Raising a lower bound a few operators at a time: 6 electrons in 5 orbitals of the molecule C[SiH]=N, with one electron removed

The molecule CH₅NSi (SMILES C[SiH]=N). Bond lengths in Å: C–Si 1.89; Si–N 1.61. We keep 6 electrons in 5 localized RHF/cc-pVDZ orbitals, and freeze the other 26. Filled in the mean field: 1 = σ(C–Si), 2 = sp(N), 3 = π(Si–N). Empty: 4 = π*(Si–N), 5 = σ*(C–Si).

Let a_p and b_p remove an up and a down electron from orbital p, and E_pq = a_p†a_q + b_p†b_q. Then H = Σ h_pq E_pq + ½ Σ (pq|rs) (E_pq E_rs − δ_qr E_ps) is defined by these rounded integrals, with h_pq = h_qp and (pq|rs) = (qp|rs) = (rs|pq). Any others are set to zero. That can drop small repulsion integrals. With that and the rounding, this H is only a model of the active space. Energies are in millihartree.
h11 = −2134, h22 = −2557, h33 = −2247, h44 = −1787, h55 = −1484, h12 = −32, h15 = 67, h25 = −118, h34 = 313
(11|11) = 603, (11|22) = 222, (11|33) = 242, (11|44) = 297, (11|55) = 476, (22|22) = 690, (22|33) = 484, (22|44) = 368, (22|55) = 267, (33|33) = 480, (33|44) = 381, (33|55) = 278, (44|44) = 375, (44|55) = 310, (55|55) = 430
(13|13) = 4, (14|14) = 14, (15|15) = 101, (23|23) = 42, (24|24) = 25, (25|25) = 18, (34|34) = 106, (35|35) = 7, (45|45) = 20
(11|12) = −12, (11|15) = 63, (11|25) = −14, (11|34) = 41, (22|12) = 8, (22|15) = −29, (22|25) = 76, (22|34) = −154, (33|12) = 6, (33|15) = −37, (33|25) = 33, (33|34) = −109, (44|15) = −41, (44|25) = 15, (44|34) = −29, (55|12) = −6, (55|15) = 38, (55|25) = −8, (55|34) = 23
(12|15) = −6, (12|34) = −3, (13|14) = 7, (13|35) = −4, (13|45) = −8, (14|23) = 2, (14|24) = −3, (14|35) = −7, (14|45) = −15, (15|25) = −4, (15|34) = −7, (23|24) = −30, (23|35) = 3, (23|45) = −8, (24|35) = −4, (24|45) = 6, (25|34) = −29, (35|45) = 9

Here we take one electron away, and keep the same orbitals and geometry.

E₀ is the lowest energy of this finite-basis H for N↑ = 3 up and N↓ = 2 down electrons. Write u_p = a_p†a_p and d_p = b_p†b_p for the occupations. ⟨H⟩ is linear in the moments, the expectation values of normal-ordered products, which make up the reduced density matrices (RDMs). As H is real, we can take the state to be real, so that a product and its adjoint have the same moment. Minimizing ⟨H⟩ over all values of the moments that meet a chosen set of necessary conditions is a semidefinite program, and gives a lower bound (the variational 2-RDM method, or bootstrap).

The N-representability conditions that we impose are:
- Sum rules: ⟨(N↑ − 3)X⟩ = ⟨(N↓ − 2)X⟩ = 0, where X is 1, a_p†a_q or b_p†b_q.
- Box bounds: a product of occupations has a moment between 0 and 1, and any other moment is within ±0.5.
- ⟨A†A⟩ ≥ 0 for each single operator A that is a product of one or two creators or annihilators.
- The square O†O has ⟨O†O⟩ ≥ 0 for every real combination O of the operators in a chosen basis, so that their moment matrix ⟨A†B⟩ is positive semidefinite. It has a block for each way of changing N↑ and N↓: a†a (with b†b and 1), a†b, b†a, aa, ba, bb, a†a†, a†b†, b†b†, a, b, a† and b†. Complete blocks give the P (pair), Q (hole pair) and G (particle–hole) conditions.

This H is small enough to diagonalize, so we do that first. To make a trial state, we take the main kets of the exact lowest state, and optimize and round their amplitudes. This trial state, which we don't normalize, gives an upper bound. In its kets, pq creates the singlet pair a_p†b_q† + a_q†b_p†, pp creates a_p†b_p†, and a lone p creates a_p†.
ψ = 200|11 22 3⟩ − 56|11 22 4⟩ − 15|22 55 3⟩ − 10|15 22 3⟩ − 6|11 33 4⟩ + 5|11 25 3⟩ − 4|11 44 3⟩ + 4|22 55 4⟩ + 3|15 22 4⟩ − 3|22 44 3⟩ + 2|22 33 4⟩ − |11 23 5⟩ − |11 45 2⟩ − |11 55 3⟩ − |12 44 3⟩
Its energy is U ≈ −8087.995, and its correlation energy, counted from the determinant of its most occupied natural orbitals, is 9.3. The orbitals hold 1.98, 2.00, 0.93, 0.07 and 0.02 electrons. By the gap we mean U minus the lower bound, and by a gain or loss a rise or fall of the lower bound. We also solve with complete blocks beforehand, and use that bound and E₀ to judge our progress and decide when to stop.

We start with the operators that come nearest to annihilating ψ, those whose ⟨A†A⟩ in ψ is under 0.3 times its average over all states with this number and spin:
Block a†a: all but the constant, u1, u2, u3, a4†a1, a4†a2, a4†a3, a5†a1, a5†a2, a5†a3, d1, d2, b3†b1, b3†b2, b4†b1, b4†b2, b5†b1 and b5†b2
Block a†b: all but a3†b1, a3†b2, a4†b1, a4†b2, a5†b1 and a5†b2
Block b†a: all but b3†a1, b3†a2, b3†a3, b4†a1, b4†a2, b4†a3, b5†a1, b5†a2 and b5†a3
Block aa: all but a2a1, a3a1 and a3a2
Block ba: all but b1a1, b2a1, b1a2, b2a2, b1a3, b2a3, b1a4 and b2a4
Block bb: all but b2b1
Block a†a†: all but a3†a5† and a4†a5†
Block a†b†: all but a3†b3†, a3†b4†, a4†b3†, a4†b4†, a4†b5†, a5†b3†, a5†b4† and a5†b5†
Block b†b†: all but b3†b4†, b3†b5† and b4†b5†
Block a: a4, a5
Block b: b3, b4, b5
Block a†: a1†, a2†, a3†
Block b†: b1†, b2†
The bound is then −8583.

At each step we look for single operators or small groups that would rule out the current minimizer, and shortlist them, mainly by cheap estimates that use ψ. We try each candidate by solving again, and keep the one that raises the bound most per operator. Those that we show or work through are picked afterwards: the winner, and a sample that favours large gains and violations. Choices are made before rounding, and ties or very near ties are broken arbitrarily. Gains, losses and computed bounds follow from the rounded gaps, so a very small gain or loss shows as zero. Moments, matrix entries, weights and other diagnostics are each rounded from unrounded values, so they can disagree in the last digits, or show as zero when small. Numbers are computed in floating point unless they are called proved. Proved bounds are rounded outwards, and the windows between them come from the printed numbers, as do percentages. By the minimizer we mean the optimal moments, taken near their analytic centre if they aren't unique.

The dual solution is a certificate: it writes ⟨H⟩ as the bound plus nonnegative terms, such as weighted squares. A term's slack is its value in ψ, so the slacks add up to the gap and show where the bound, or ψ, falls short. In a tight certificate, an operator's square can therefore have a large weight only if the operator nearly annihilates ψ. A certificate's split into squares isn't unique, so squares that we quote in different places can come from different splits.

Step 1. The gap is 495. We try 31 candidates, and show 14.
Terms with most slack, taking at most one from each block: 202(0.5 + ⟨a1†b1†b5a5⟩) has 86; 215(0.5 + ⟨d1a3†a4⟩) has 52; 58(0.5 − ⟨a3†b2†b5a4⟩) has 29.
(a) The minimizer has ⟨d1a2†a5⟩ = 0.5 (0.03 in ψ; coefficient −28 in ⟨H⟩, counting every term with this moment), ⟨d1a1†a5⟩ = −0.5 (−0.05 in ψ; coefficient 126 in ⟨H⟩), ⟨u5⟩ = 0, ⟨d1⟩ = 1, ⟨u1u5⟩ = 0, ⟨u2u5⟩ = 0 and ⟨u5a1†a2⟩ = 0. For O = a1†a5 − a2†a5 + 0.7 d1,
⟨O†O⟩ = [⟨u5⟩ − ⟨u1u5⟩] + [⟨u5⟩ − ⟨u2u5⟩] + 0.49⟨d1⟩ + 2⟨u5a1†a2⟩ + 1.4⟨d1a1†a5⟩ − 1.4⟨d1a2†a5⟩ = 0.00 + 0.00 + 0.49 + 0.00 − 0.70 − 0.70 = −0.91, against 0.39 in ψ.
Adding d1 would constrain ⟨d1a3†a4⟩, ⟨d1a2†a5⟩, ⟨d1a1†a5⟩, ⟨d1b2†b5⟩ and ⟨b1†b5⟩, whose box-bound terms have slack 52 + 29 + 26 + 15 + 6 = 128. It gains 202.
(b) The minimizer has ⟨a2†a5⟩ = 0.5 (0.03 in ψ; coefficient −236 in ⟨H⟩), ⟨a2†b1†b5a5⟩ = 0.5 (0.00 in ψ; coefficient −8 in ⟨H⟩), ⟨u2b1†b5⟩ = −0.5 (−0.05 in ψ; coefficient −58 in ⟨H⟩), ⟨u2⟩ = 1, ⟨u2d1⟩ = 1, ⟨u2d5⟩ = 0 and ⟨u5d1⟩ = 0. For O = b1†a2 − b1†a5 − 0.7 b5†a2,
⟨O†O⟩ = [⟨u2⟩ − ⟨u2d1⟩] + [⟨u5⟩ − ⟨u5d1⟩] + 0.49[⟨u2⟩ − ⟨u2d5⟩] − 2[⟨a2†a5⟩ − ⟨d1a2†a5⟩] + 1.4⟨u2b1†b5⟩ − 1.4⟨a2†b1†b5a5⟩ = 0.00 + 0.00 + 0.49 + 0.00 − 0.70 − 0.70 = −0.91, against 0.43 in ψ.
Adding b5†a2 would constrain ⟨a2†b2†b5a5⟩, ⟨u2b1†b5⟩, ⟨a2†b1†b5a5⟩, ⟨u2b2†b5⟩ and ⟨a2†a5⟩, whose box-bound terms have slack 18 + 6 + 4 + 3 + 1 = 32. It gains 84.
(c) The minimizer has ⟨a1†b1†b5a5⟩ = −0.5 (−0.07 in ψ; coefficient 202 in ⟨H⟩), ⟨u1⟩ = 1, ⟨d5⟩ = 0, ⟨u1d1⟩ = 1 and ⟨u5d5⟩ = 0. For O = a1†b1† + 0.4 a5†b5†,
⟨O†O⟩ = [1 − ⟨u1⟩ − ⟨d1⟩ + ⟨u1d1⟩] + 0.16[1 − ⟨u5⟩ − ⟨d5⟩ + ⟨u5d5⟩] + 0.8⟨a1†b1†b5a5⟩ = 0.00 + 0.16 − 0.40 = −0.24, against 0.10 in ψ.
Adding a5†b5† would constrain ⟨a1†b1†b5a5⟩, ⟨a2†b2†b5a5⟩, ⟨b1†b5⟩, ⟨a1†b2†b5a5⟩ and 4 more, whose box-bound terms have slack 86 + 18 + 6 + 4 + 11 = 125. It gains 198.
Gains from other candidates: the constant → 189; u1 → 191; u3 → 183; a4†a1 → 81; a4†a3 → 119; a5†a2 and d1 → 247; a5†a3 → 133; a5†b1 → 200; b5†a1 → 143; b5†a3 → 107; b1a1 → 181.
We keep d1, which counts the down electrons in σ(C–Si). To see why a3†a4 and d1 go together, note that a3†a4|11 22 4⟩ = d1|11 22 3⟩. These kets have amplitudes −56 and 200 in ψ, so they cancel in a3†a4 + 0.28 d1. Its square averages to 0.0065 in ψ, against 0.073 for a3†a4 alone. The new certificate has d1 in the square of a3†a4 + 0.43 d1 + 0.39 d5 + 0.35 a1†a5 + …, with weight 257, and its cross terms with d1 supply 78 of the coefficient 126 of ⟨d1a1†a5⟩ in ⟨H⟩.

In tables, O combines the new operators, and perhaps some already in the basis, so that its square has a negative average at the minimizer.

Step 2. The gap is 293.0. We try 29 candidates, and show 8.
Slack in each block or other part of the certificate, leaving out any that rounds to zero: box bounds 273, a†a 12, a†b 1, b†a 2, ba 2, bb 1, a†b† 2.
Terms with most slack: 202(0.5 + ⟨a1†b1†b5a5⟩) has 86; 58(0.5 − ⟨a3†b2†b5a4⟩) has 29; 60(0.5 − ⟨a2†b2†b3a4⟩) has 28.
The off-diagonal moments that lower the minimizer's energy most, relative to ψ, are ⟨a1†b1†b5a5⟩ = −0.5 (−0.07 in ψ; coefficient 202 in ⟨H⟩), ⟨a3†b2†b5a4⟩ = 0.5 (0.00 in ψ; coefficient −58 in ⟨H⟩), ⟨a2†b2†b3a4⟩ = 0.5 (0.03 in ψ; coefficient −60 in ⟨H⟩) and ⟨a2†a3†a5a4⟩ = −0.5 (0.00 in ψ; coefficient 50 in ⟨H⟩).
The minimizer has ⟨a2†a3†a5a4⟩ = −0.5 (0.00 in ψ; coefficient 50 in ⟨H⟩), ⟨a3†b1†b4a5⟩ = 0.5 (0.00 in ψ; coefficient −14 in ⟨H⟩), ⟨u3⟩ = 0.90, ⟨u4⟩ = 0.11, ⟨d4⟩ = 0.02, ⟨u2u4⟩ = 0.10, ⟨u3u5⟩ = 0.01, ⟨d1d4⟩ = 0.01 and ⟨a2†b4†b1a4⟩ = 0.00. For O = a2†a4 − b1†b4 + 0.8 a5†a3,
⟨O†O⟩ = [⟨u4⟩ − ⟨u2u4⟩] + [⟨d4⟩ − ⟨d1d4⟩] + 0.64[⟨u3⟩ − ⟨u3u5⟩] − 2⟨a2†b4†b1a4⟩ + 1.6⟨a2†a3†a5a4⟩ − 1.6⟨a3†b1†b4a5⟩ = 0.01 + 0.01 + 0.57 + 0.00 − 0.80 − 0.80 = −1.01, against 0.59 in ψ.
Adding a5†a3 would constrain ⟨a2†a3†a5a4⟩, ⟨a3†b1†b4a5⟩, ⟨a3†b1†b3a5⟩, ⟨a3†b2†b4a5⟩ and ⟨a3†b2†b3a5⟩, whose box-bound terms have slack 25 + 7 + 4 + 4 + 3 = 43. It gains 41.8.
Other candidates:
add | O | ⟨O†O⟩ | in ψ | gain
a4†a1 | b1†b4 − b2†b4 + 0.8 a4†a1 | −1.0 | 0.56 | 22.6
b5†b1 | a1†a5 − a2†a5 + 0.8 b5†b1 | −1.0 | 0.53 | 81.5
a4†b2 | a1†b3 − a1†b4 − 0.8 a4†b2 | −1.1 | 0.58 | 78.2
a5†b1 | a1†b5 − a2†b5 − 0.7 a5†b1 | −0.93 | 0.39 | 89.5
a3a2 | a5a4 + 0.5 a3a2 | −0.27 | 0.23 | 23.4
b1a1 | b4a4 + b5a5 + 0.8 b1a1 | −1.0 | 0.50 | 104.9
a4†b5† | a3†b1† + a3†b2† − 0.8 a4†b5† | −1.0 | 0.56 | 32.9
We keep b1a1, which takes a pair from σ(C–Si).

Step 3. The gap is 188.1. We try 29 candidates, and show 8.
Off the diagonal, the energy is lowered most by ⟨a3†b2†b5a4⟩ = 0.5 (0.00 in ψ; coefficient −58 in ⟨H⟩), ⟨a2†b2†b3a4⟩ = 0.5 (0.03 in ψ; coefficient −60 in ⟨H⟩) and ⟨b2†b5⟩ = 0.13 (0.02 in ψ; coefficient −236 in ⟨H⟩).
The minimizer has ⟨a3†b2†b4a5⟩ = 0.5 (0.00 in ψ; coefficient −8 in ⟨H⟩) and ⟨a3†b1†b4a5⟩ = 0.5 (0.00 in ψ; coefficient −14 in ⟨H⟩). For A = a3†b2†, B = a3†b1† and C = a5†b4†,
⟨A†A⟩ = 1 − ⟨u3⟩ − ⟨d2⟩ + ⟨u3d2⟩ = 0.03
⟨A†B⟩ = −⟨b1†b2⟩ + ⟨u3b1†b2⟩ = −0.01, ⟨B†B⟩ = 1 − ⟨u3⟩ − ⟨d1⟩ + ⟨u3d1⟩ = 0.05
⟨A†C⟩ = ⟨a3†b2†b4a5⟩ = 0.5, ⟨B†C⟩ = ⟨a3†b1†b4a5⟩ = 0.5, ⟨C†C⟩ = 1 − ⟨u5⟩ − ⟨d4⟩ + ⟨u5d4⟩ = 0.96
So O = A + 0.9B − 0.7C has ⟨O†O⟩ = −0.81, against 0.48 in ψ.
Adding a5†b4† would constrain ⟨a3†b1†b4a5⟩ and ⟨a3†b2†b4a5⟩, whose box-bound terms have slack 7 + 4 = 11. It gains 9.3.
Other candidates:
add | O | ⟨O†O⟩ | in ψ | gain
a4†a3 | a2†a5 + b1†b5 − 0.8 a4†a3 | −1.0 | 0.58 | 64.2
a5†a3 | a2†a4 − b1†b4 + 0.8 a5†a3 | −1.0 | 0.59 | 40.6
a4†b2 | a1†b3 − a1†b4 − 0.8 a4†b2 | −1.1 | 0.58 | 77.0
b2a2 | b4a4 + b5a5 + 0.8 b2a2 | −1.0 | 0.61 | 56.2
a4†a5† | a2†a3† + 0.5 a4†a5† | −0.28 | 0.23 | 23.5
a4†b4†, a5†b5† | a2†b1† − a2†b2† − 0.6 a4†b4† − 0.6 a5†b5† | −1.7 | 0.66 | 59.9
a4†b5† | a3†b1† + a3†b2† − 0.8 a4†b5† | −1.0 | 0.56 | 34.2
We keep a4†b2, which moves an electron from sp(N) to π*(Si–N) and flips its spin. The new certificate has a4†b2 in the square of a2†b3 + 0.97 a3†b5 − 0.83 a2†b4 + 0.4 a4†b2 + …, with weight 75, and its cross terms with a4†b2 supply all of the coefficient −58 of ⟨a3†b2†b5a4⟩ in ⟨H⟩.

Step 4. The gap is 111.1. We try 28 candidates, and show 9.
(a) The minimizer has ⟨a2†a3†a5a4⟩ = −0.5 (0.00 in ψ; coefficient 50 in ⟨H⟩), ⟨a2†b1†b4a4⟩ = 0.5 (0.00 in ψ; coefficient −6 in ⟨H⟩), ⟨u2⟩ = 0.96, ⟨u5⟩ = 0.05, ⟨d4⟩ = 0.01, ⟨u2u4⟩ = 0.09, ⟨u3u5⟩ = 0.04, ⟨d1d4⟩ = 0.01 and ⟨a3†b4†b1a5⟩ = 0.00. For O = a3†a5 − b1†b4 + 0.8 a4†a2,
⟨O†O⟩ = [⟨u5⟩ − ⟨u3u5⟩] + [⟨d4⟩ − ⟨d1d4⟩] + 0.64[⟨u2⟩ − ⟨u2u4⟩] − 2⟨a3†b4†b1a5⟩ + 1.6⟨a2†a3†a5a4⟩ − 1.6⟨a2†b1†b4a4⟩ = 0.01 + 0.00 + 0.56 + 0.00 − 0.80 − 0.80 = −1.03, against 0.59 in ψ.
Adding a4†a2 would constrain ⟨a2†a3†a5a4⟩ and ⟨a2†b1†b4a4⟩, whose box-bound terms have slack 25 + 3 = 28. It gains 35.7.
(b) The minimizer has ⟨a2†b1†b5a5⟩ = 0.5 (0.00 in ψ; coefficient −8 in ⟨H⟩), ⟨a2†b2†b5a5⟩ = −0.5 (0.00 in ψ; coefficient 36 in ⟨H⟩), ⟨d5⟩ = 0.03, ⟨u2u5⟩ = 0.01, ⟨d1d5⟩ = 0.00, ⟨d2d5⟩ = 0.01 and ⟨d5b1†b2⟩ = 0.00. For O = b1†b5 − b2†b5 − 0.8 a5†a2,
⟨O†O⟩ = [⟨d5⟩ − ⟨d1d5⟩] + [⟨d5⟩ − ⟨d2d5⟩] + 0.64[⟨u2⟩ − ⟨u2u5⟩] + 2⟨d5b1†b2⟩ − 1.6⟨a2†b1†b5a5⟩ + 1.6⟨a2†b2†b5a5⟩ = 0.03 + 0.02 + 0.61 + 0.00 − 0.80 − 0.80 = −0.94, against 0.64 in ψ.
Adding a5†a2 would constrain ⟨a2†a3†a5a4⟩, ⟨a2†b2†b5a5⟩ and ⟨a2†b1†b5a5⟩, whose box-bound terms have slack 25 + 18 + 4 = 47. It gains 44.7.
(c) The minimizer has ⟨u3⟩ = 0.90, ⟨u4⟩ = 0.11, ⟨u2u3⟩ = 0.87 and ⟨u4u5⟩ = 0.02. For O = a2†a3† + 0.5 a4†a5†,
⟨O†O⟩ = [1 − ⟨u2⟩ − ⟨u3⟩ + ⟨u2u3⟩] + 0.25[1 − ⟨u4⟩ − ⟨u5⟩ + ⟨u4u5⟩] + ⟨a2†a3†a5a4⟩ = 0.01 + 0.22 − 0.50 = −0.27, against 0.23 in ψ.
Adding a4†a5† would constrain ⟨a2†a3†a5a4⟩, whose box-bound term has slack 25. It gains 24.7.
Gains from other candidates: a4†a3 → 37.0; a5†a3 → 39.6; a5†b2 → 27.5; b5†a2 → 17.2; a3a2 → 21.7; b2a1, b1a2 and b2a2 → 31.4.
We keep a5†a2, which moves an electron from sp(N) to σ*(C–Si).

Step 5. The gap is 66.4. We try 25 candidates.
Slack by part: box bounds 34, a†a 13, a†b 10, b†a 1, ba 7, a†b† 1.
Terms with most slack: the square of a2†b3 + 0.99 a3†b5 − 0.83 a2†b4 − 0.4 a4†b5 + … with weight 78 has 7; 14(0.5 − ⟨a3†b1†b4a5⟩) has 7; 14(0.5 − ⟨a3†b1†b5a4⟩) has 7.
Off the diagonal, the energy is lowered most by ⟨a1†b1†b5a5⟩ = −0.17 (−0.07 in ψ; coefficient 202 in ⟨H⟩), ⟨a3†a4⟩ = −0.281 (−0.259 in ψ; coefficient 626 in ⟨H⟩), ⟨b3†b4⟩ = −0.019 (0.000 in ψ; coefficient 626 in ⟨H⟩) and ⟨b2†b5⟩ = 0.07 (0.02 in ψ; coefficient −236 in ⟨H⟩).
As a check, we then solve for each operator not yet in block a†a, with these gains: the constant → 3.6; u1 → 0.1; u2 → 6.9; u3 → 2.9; a4†a1 → 0.2; a4†a2 → 13.5; a4†a3 → 13.1; a5†a1 → 5.1; a5†a3 → 18.1; d2 → 3.6; b3†b1 → 5.5; b3†b2 → 5.0; b4†b1 → 10.3; b4†b2 → 5.6; b5†b1 → 7.3; b5†b2 → 7.0.
And for each not yet in block a†b: a3†b1 → 1.5; a3†b2 → 13.3; a4†b1 → 9.6; a5†b1 → 11.9; a5†b2 → 10.9.
And for each not yet in block b†a: b3†a1 → 0.0; b3†a2 → 0.3; b3†a3 → 6.6; b4†a1 → 0.0; b4†a2 → 2.5; b4†a3 → 10.0; b5†a1 → 3.8; b5†a2 → 0.0; b5†a3 → 8.5.
And for each not yet in block ba: b2a1 → 4.3; b1a2 → 3.5; b2a2 → 2.2; b1a3 → 17.0; b2a3 → 6.7; b1a4 → 1.4; b2a4 → 0.1.
And for each not yet in block a†b†: a3†b3† → 4.6; a3†b4† → 2.2; a4†b3† → 3.9; a4†b4† → 5.4; a4†b5† → 8.7; a5†b3† → 6.3; a5†b4† → 9.8; a5†b5† → 12.8.
The best of these is also the best of our candidates. We keep a5†a3, which moves an electron from π(Si–N) to σ*(C–Si). Note that a5†a4|11 22 4⟩ = a5†a3|11 22 3⟩. These kets have amplitudes −56 and 200 in ψ, so they cancel in a5†a4 + 0.28 a5†a3. Its square averages to 0.0018 in ψ, against 0.073 for a5†a4 alone. The new certificate has a5†a3 in the square of b1†b4 + 0.98 a4†a5 − 0.9 a5†a4 − 0.53 a5†a3 + …, with weight 13, and its cross terms with a5†a3 supply all of the coefficient −14 of ⟨a3†b1†b4a5⟩ in ⟨H⟩.

Step 6. The gap is 48.3. We try 25 candidates, and show 10.
Slack by part: box bounds 15.8, a†a 12.7, a†b 9.5, b†a 1.3, ba 6.9, bb 0.1, a†a† 0.1, a†b† 1.9.
Off the diagonal, the energy is lowered most by ⟨a1†b1†b5a5⟩ = −0.17 (−0.07 in ψ; coefficient 202 in ⟨H⟩), ⟨b3†b4⟩ = −0.021 (0.000 in ψ; coefficient 626 in ⟨H⟩) and ⟨b2†b5⟩ = 0.07 (0.02 in ψ; coefficient −236 in ⟨H⟩).
add | O | ⟨O†O⟩ | in ψ | gain
a4†a2 | b1†b4 − 0.5 a4†a2 | −0.27 | 0.23 | 12.4
a4†a3 | b1†b5 − 0.5 a4†a3 | −0.25 | 0.23 | 12.3
a5†a1 | b2†b5 − 0.4 a5†a1 | −0.22 | 0.16 | 5.1
b3†b1 | b2†b4 − 0.5 b3†b1 | −0.26 | 0.25 | 2.1
b4†b1 | a2†a4 − 0.9 b2†b3 − 0.7 b4†b1 | −0.79 | 0.48 | 4.6
b4†b2 | b1†b3 − 0.5 b4†b2 | −0.23 | 0.25 | 2.2
a3†b2 | a2†b3 − a3†b2 + 0.4 a4†b2 | −0.22 | 0.008 | 12.1
a4†b1 | a3†b5 + 0.5 a4†b1 | −0.27 | 0.22 | 9.5
b5†a3 | b1†a4 + 0.5 b5†a3 | −0.24 | 0.22 | 8.4
a5†b5† | a1†b2† − 0.4 a5†b5† | −0.22 | 0.16 | 13.3
We keep a5†b5†, which puts a pair into σ*(C–Si). Note that a1†b1†|22 55 3⟩ = a5†b5†|11 22 3⟩. These kets have amplitudes −15 and 200 in ψ, so they cancel in a1†b1† + 0.075 a5†b5†. Its square averages to 0.00031 in ψ, against 0.0058 for a1†b1† alone. The new certificate has a5†b5† in the square of a1†b1† + 0.24 a2†b2† + 0.11 a5†b5† + 0.1 a5†b1† + …, with weight 492, and its cross terms with a5†b5† supply 113 of the coefficient 202 of ⟨a1†b1†b5a5⟩ in ⟨H⟩.

Step 7. The gap is 35.0. We try 24 candidates, and show 11.
Terms with most slack: 14(0.5 − ⟨a3†b1†b5a4⟩) has 7; the square of a3†b5 + 0.98 a2†b3 − 0.83 a2†b4 − 0.47 a4†b5 + … with weight 104 has 5.
(a) The minimizer has ⟨a2†b2†b3a3⟩ = −0.08 (0.01 in ψ; coefficient 84 in ⟨H⟩), ⟨d2⟩ = 0.91 (1.00 in ψ), ⟨u2d3⟩ = 0.10 (0.00 in ψ), ⟨d3⟩ = 0.11, ⟨u3d2⟩ = 0.84, ⟨u4d2⟩ = 0.07, ⟨d2a3†a4⟩ = −0.24 and ⟨a2†b2†b3a4⟩ = 0.11. For O = a2†b3 − a3†b2 + 0.4 a4†b2,
⟨O†O⟩ = [⟨d3⟩ − ⟨u2d3⟩] + [⟨d2⟩ − ⟨u3d2⟩] + 0.16[⟨d2⟩ − ⟨u4d2⟩] + 2⟨a2†b2†b3a3⟩ − 0.8⟨a2†b2†b3a4⟩ + 0.8⟨d2a3†a4⟩ = 0.01 + 0.07 + 0.13 − 0.16 − 0.09 − 0.19 = −0.23, against 0.008 in ψ.
Adding a3†b2 gains 10.7.
(b) The minimizer has ⟨a3†b1†b5a4⟩ = 0.5 (0.01 in ψ; coefficient −14 in ⟨H⟩), ⟨d1⟩ = 0.94, ⟨d5⟩ = 0.02, ⟨u3d5⟩ = 0.01 and ⟨u4d1⟩ = 0.06. For O = a3†b5 + 0.5 a4†b1,
⟨O†O⟩ = [⟨d5⟩ − ⟨u3d5⟩] + 0.25[⟨d1⟩ − ⟨u4d1⟩] − ⟨a3†b1†b5a4⟩ = 0.01 + 0.22 − 0.50 = −0.27, against 0.22 in ψ.
Adding a4†b1 gains 9.5.
(c) The minimizer has ⟨u3⟩ = 0.90, ⟨u3u4⟩ = 0.01 and ⟨d1d5⟩ = 0. For O = b1†b5 − 0.5 a4†a3,
⟨O†O⟩ = [⟨d5⟩ − ⟨d1d5⟩] + 0.25[⟨u3⟩ − ⟨u3u4⟩] − ⟨a3†b1†b5a4⟩ = 0.02 + 0.22 − 0.50 = −0.26, against 0.23 in ψ.
Adding a4†a3 gains 12.5.
Gains from other candidates: u2 → 4.2; u3 → 2.9; a4†a2 → 10.2; b4†b1 → 5.1; b3†a3 → 1.5; b5†a3 → 7.9; a4†b4† → 5.3; a4†b5† → 8.1.
We keep a4†a3, which moves an electron from π(Si–N) to π*(Si–N). Note that u4|11 22 4⟩ = a4†a3|11 22 3⟩. These kets have amplitudes −56 and 200 in ψ, so they cancel in u4 + 0.28 a4†a3. Its square averages to 0.0017 in ψ, against 0.074 for u4 alone. The new certificate has a4†a3 in the square of a3†a4 + 0.72 u4 − 0.67 b2†b5 + 0.36 a4†a3 + …, with weight 85.

If a square averages to −v at the minimizer, forcing it up to zero should raise the bound by about kv²/2, where k is its stiffness. A new operator often gains more than that, since it allows other squares too. One extra solve gives the stiffness of every square: 1/k = gᵀ(∇²Φ)⁻¹g, where g is the gradient of that average with respect to the independent moments, and Φ = −μ Σ log det is the interior-point solver's barrier, summed over the blocks and scalar inequalities, at the central path's point with μ = gap/200. These estimates can be a poor guide, so we leave them out at steps where box bounds account for much of the gap.

Step 8. The gap is 22.46. We try 25 candidates, and show 9.
Terms with most slack: the square of a3†a2 + 0.86 b2†b3 − 0.78 a4†a5 − 0.66 b2†b4 + … with weight 47 has 5; the square of a2†b3 − 0.85 a2†b4 − 0.36 a4†b5 + 0.29 a3†b5 + … with weight 122 has 4.0; 6.0(0.5 − ⟨a2†b1†b4a4⟩) has 3.0.
Off the diagonal, the energy is lowered most by ⟨d2a3†a4⟩ = −0.22 (−0.26 in ψ; coefficient −308 in ⟨H⟩), ⟨b3†b4⟩ = −0.012 (0.000 in ψ; coefficient 626 in ⟨H⟩) and ⟨b2†b5⟩ = 0.049 (0.021 in ψ; coefficient −236 in ⟨H⟩).
add | lowest eigenvector of the enlarged matrix | eigenvalue −v | eigenvector's square in ψ | k | kv²/2 | gain
u2 | 0.6 d1 − 0.4 u2 + 0.4 b3†b4 + 0.3 a3†a4 + … | −0.017 | 0.0024 | 11000 | 1.6 | 3.97
a4†a2 | 0.8 b1†b4 − 0.4 a4†a2 + 0.3 a3†a2 + 0.2 b2†b3 + … | −0.27 | 0.10 | 570 | 21 | 9.34
a4†a2, b3†b2 | 0.8 b1†b4 − 0.4 a4†a2 + 0.3 b3†b2 + 0.2 a3†a2 + … | −0.41 | 0.19 | 310 | 26 | 12.11
b4†b1 | 0.6 a2†a4 − 0.6 b2†b3 − 0.5 b4†b1 − 0.09 a1†a4 + … | −0.36 | 0.22 | 280 | 18 | 4.49
b5†b1 | 0.8 a3†a4 − 0.4 a1†a5 − 0.2 u4 − 0.1 b5†b1 + … | −0.012 | 0.0087 | 2500 | 0.18 | 0.39
a4†b1 | 0.9 a2†b4 + 0.4 a4†b1 + 0.2 a3†b5 − 0.1 a1†b4 + … | −0.24 | 0.15 | 570 | 16 | 3.51
b4†a2 | 0.9 b1†a4 + 0.4 b4†a2 − 0.1 b2†a4 − 0.08 b4†a5 + … | −0.20 | 0.15 | 570 | 11 | 2.75
a4†b4† | 0.9 a2†b1† − 0.4 a4†b4† − 0.1 a1†b1† − 0.1 a2†b2† + … | −0.22 | 0.15 | 560 | 14 | 5.07
b3†b4† | 0.9 b1†b2† − 0.4 b3†b4† − 0.03 b2†b5† | −0.21 | 0.16 | 250 | 5.5 | 1.53
We keep a4†a2, which moves an electron from sp(N) to π*(Si–N). Note that a3†a2|11 22 4⟩ = −a4†a2|11 22 3⟩. These kets have amplitudes −56 and 200 in ψ, so they cancel in a3†a2 − 0.28 a4†a2. Its square averages to 0.00018 in ψ, against 0.073 for a3†a2 alone. The new certificate has a4†a2 in the square of a3†a2 + 0.6 b2†b3 − 0.47 b2†b4 − 0.34 a4†a2 + …, with weight 69.

Step 9. The gap is 13.12. We try 29 candidates, and show 13.
Slack by part: box bounds 2.0, a†a 3.7, a†b 2.5, b†a 0.7, ba 1.8, bb 0.1, a†a† 0.2, a†b† 2.1.
(a) The minimizer has ⟨u2a3†a4⟩ = −0.21 (−0.26 in ψ; coefficient −248 in ⟨H⟩). For A = a2†a3†, B = a2†a4† and C = a3†a5†,
⟨A†A⟩ = 1 − ⟨u2⟩ − ⟨u3⟩ + ⟨u2u3⟩ = 0.001
⟨A†B⟩ = −⟨a3†a4⟩ + ⟨u2a3†a4⟩ = 0.0023, ⟨B†B⟩ = 1 − ⟨u2⟩ − ⟨u4⟩ + ⟨u2u4⟩ = 0.005
⟨A†C⟩ = ⟨a2†a5⟩ − ⟨u3a2†a5⟩ = −0.009, ⟨B†C⟩ = ⟨a2†a4†a5a3⟩ = 0.018, ⟨C†C⟩ = 1 − ⟨u3⟩ − ⟨u5⟩ + ⟨u3u5⟩ = 0.057
So O = A − B + 0.4C has ⟨O†O⟩ = −0.011, against 0.0062 in ψ.
Adding a3†a5† would give the enlarged matrix the lowest eigenvalue −0.0055, whose eigenvector's square has stiffness 15000, which suggests a gain of 0.23. It gains 0.62.
(b) The minimizer has ⟨a3†a4⟩ = −0.217 (−0.26 in ψ; coefficient 626 in ⟨H⟩), ⟨d1⟩ = 0.966 (0.992 in ψ), ⟨u3⟩ = 0.937, ⟨u4⟩ = 0.072, ⟨u3u4⟩ = 0.009, ⟨u3d1⟩ = 0.927 and ⟨d1a3†a4⟩ = −0.229. For O = d1 − 0.8 u3 + 0.7 a3†a4 + 0.2 a4†a3,
⟨O†O⟩ = ⟨d1⟩ + 0.64⟨u3⟩ + 0.49[⟨u4⟩ − ⟨u3u4⟩] + 0.04[⟨u3⟩ − ⟨u3u4⟩] − 1.6⟨u3d1⟩ + 1.8⟨d1a3†a4⟩ − 1.12⟨a3†a4⟩ = 1.6337 (diagonal) − 1.6524 (cross terms) = −0.0187, against 0.014 in ψ.
Adding u3 would give eigenvalue −0.025 and stiffness 6100, so we expect 1.9. It gains 3.75.
Gains from other candidates: d2 → 3.55; b3†b1 → 2.18; b3†b2 → 2.77; a5†b1 → 0.66; b1a2 → 0.87; b1a3 and b1a4 → 1.41; b2b1 → 2.39; a3†b3† and a4†b3† → 3.32; a3†b3†, a4†b3† and a4†b4† → 5.08; a4†b3† → 1.81; b3†b4† → 1.52.
We keep u3, which counts the up electrons in π(Si–N). The new certificate has u3 in the square of d1 − 0.8 u3 + 0.59 b3†b4 + 0.58 a3†a4 + …, with weight 124.

Steps 10 to 24, showing only what we keep:
step | gap | add | O | ⟨O†O⟩ | in ψ | gain
10 | 9.37 | b3†b2 | b1†b4 + 0.4 b3†b2 | −0.24 | 0.16 | 2.53
11 | 6.84 | u2 | u2 − d1 − 0.9 b3†b4 − 0.9 d5 | −0.011 | 0.0022 | 1.34
12 | 5.50 | b5†b2 | a3†a4 + 0.6 b1†b2 + 0.5 d5 − 0.3 u4 + 0.27 d1 − 0.1 b5†b2 | −0.0031 | 0.0056 | 0.99
13 | 4.51 | 1 | u3 + 0.5 d3 − 0.27 a4†a3 − 0.2 b4†b3 − 1 | −0.0013 | 0.00057 | 0.81
14 | 3.70 | b5†b1 | a1†a5 − 0.8 a3†a4 − 0.2 u3 + 0.1 b5†b1 | −0.0044 | 0.0016 | 0.64
15 | 3.06 | a4†b3†, a4†b4† | a2†b2† − 0.7 a2†b1† − 0.07 a4†b3† + 0.07 a4†b4† | −0.0048 | 0.0036 | 0.71
16 | 2.352 | a5†b2 | a2†b2 + 0.9 a3†b4 − 0.5 a1†b2 + 0.08 a5†b2 | −0.0022 | 0.0024 | 0.228
17 | 2.124 | a3†b2 | a1†b4 − a3†b2 + 0.3 a4†b2 | −0.010 | 0.0005 | 0.201
18 | 1.923 | a5†b1 | a1†b5 − 0.4 a3†b3 + 0.4 a4†b3 − 0.1 a5†b1 | −0.0016 | 0.00066 | 0.145
19 | 1.778 | a3†a5† | a2†a4† − 0.1 a3†a5† | −0.00046 | 0.000024 | 0.120
20 | 1.658 | b4†b2 | a2†a4 − 0.6 a3†a5 − 0.3 a1†a4 − 0.05 b3†b2 + 0.04 b4†b2 | −0.00067 | 0.0012 | 0.107
21 | 1.551 | b1a2 | b1a5 + 0.4 b4a4 + 0.06 b1a1 − 0.03 b1a2 | −0.00058 | 0.00023 | 0.075
22 | 1.476 | b2a2 | b5a5 + 0.08 b1a1 + 0.02 b2a2 | −0.00018 | 0.00029 | 0.096
23 | 1.380 | a5†b3† | a3†b2† − 0.3 a1†b3† − 0.15 a3†b5† + 0.04 a5†b3† | −0.00067 | 0.0023 | 0.061
24 | 1.319 | a5†b4† | a3†b2† − 0.4 a4†b2† − 0.2 a3†b5† − 0.02 a5†b4† + 0.01 a5†b3† | −0.00025 | 0.0018 | 0.050

With 25 operators added, the bound is −8089.264 and the gap is 1.269. We stop here, because little is left to gain in this way.

To judge what completing one block would gain, we can add up kv²/2 over the negative eigenvectors that it would have at the last minimizer:
block | lowest eigenvalue | Σ kv²/2 | gain
a†a | −0.0020 | 0.018 | 0.099
a†b | −0.0025 | 0.006 | 0.064
b†a | −0.00086 | 0.011 | 0.030
aa | 0.0003 | 0 | 0.000
ba | −0.00042 | 0.009 | 0.030
bb | −0.000044 | <0.001 | 0.001
a†a† | −0.00067 | 0.017 | 0.028
a†b† | −0.0030 | 0.019 | 0.190
b†b† | 0.0002 | 0 | 0.000
Completing every block, which gives all of P, Q and G, would leave a gap of 0.915. Adding the T1 and T2 conditions as well, ⟨O†O + OO†⟩ ≥ 0 for every cubic O, would leave 0.139.

To see which of the first 18 choices still matter, we take each out of the final basis in turn:
operators | gain when added | loss if removed now
d1 | 202 | 1.322
b1a1 | 104.9 | 0.577
a4†b2 | 77.0 | 0.378
a5†a2 | 44.7 | 0.093
a5†a3 | 18.1 | 0.311
a5†b5† | 13.3 | 0.292
a4†a3 | 12.5 | 1.78
a4†a2 | 9.34 | 0.103
u3 | 3.75 | 0.451
b3†b2 | 2.53 | 0.201
u2 | 1.34 | 0.240
b5†b2 | 0.99 | 0.305
1 | 0.81 | 0.129
b5†b1 | 0.64 | 0.213
a4†b3†, a4†b4† | 0.71 | 0.652
a5†b2 | 0.228 | 0.086
a3†b2 | 0.201 | 0.211
a5†b1 | 0.145 | 0.114

The sum-of-squares certificate for the conditions that we chose, rounded to rational numbers and verified in exact arithmetic, proves E₀ ≥ −8089.264. These are some of its main squares:
weight | operator | slack
570 | b5a5 + 0.24 b1a5 − 0.15 b5a1 + 0.14 b4a4 + … | 0.05
526 | a1†b1† + 0.09 a5†b1† + 0.07 a5†b5† + 0.06 a1†b5† + … | 0.01
242 | d5 − 0.88 u2 − 0.84 u3 + 1.25 + … | 0.17
106 | b5†b4 + 0.41 a5†a4 − 0.37 a4†a5 + 0.35 b5†b3 + … | 0.09
67 | a3†b2 − 0.65 a2†b3 − 0.43 a3†b5 − 0.32 a4†b2 + … | 0.02
53 | d1 + 0.92 u5 − 0.68 b1†b5 − 0.76 + … | 0.05
Since b5a5 takes an electron from the nearly empty σ*(C–Si), it nearly annihilates ψ, and its square averages to only 0.0055 there.

With the trial state, we have proved −8089.264 ≤ E₀ ≤ −8087.995, a window of 1.269, or 14% of ψ's correlation energy. Our earlier diagonalization gave E₀ ≈ −8088.135, so the lower bound is off by 1.129 and the upper by 0.140.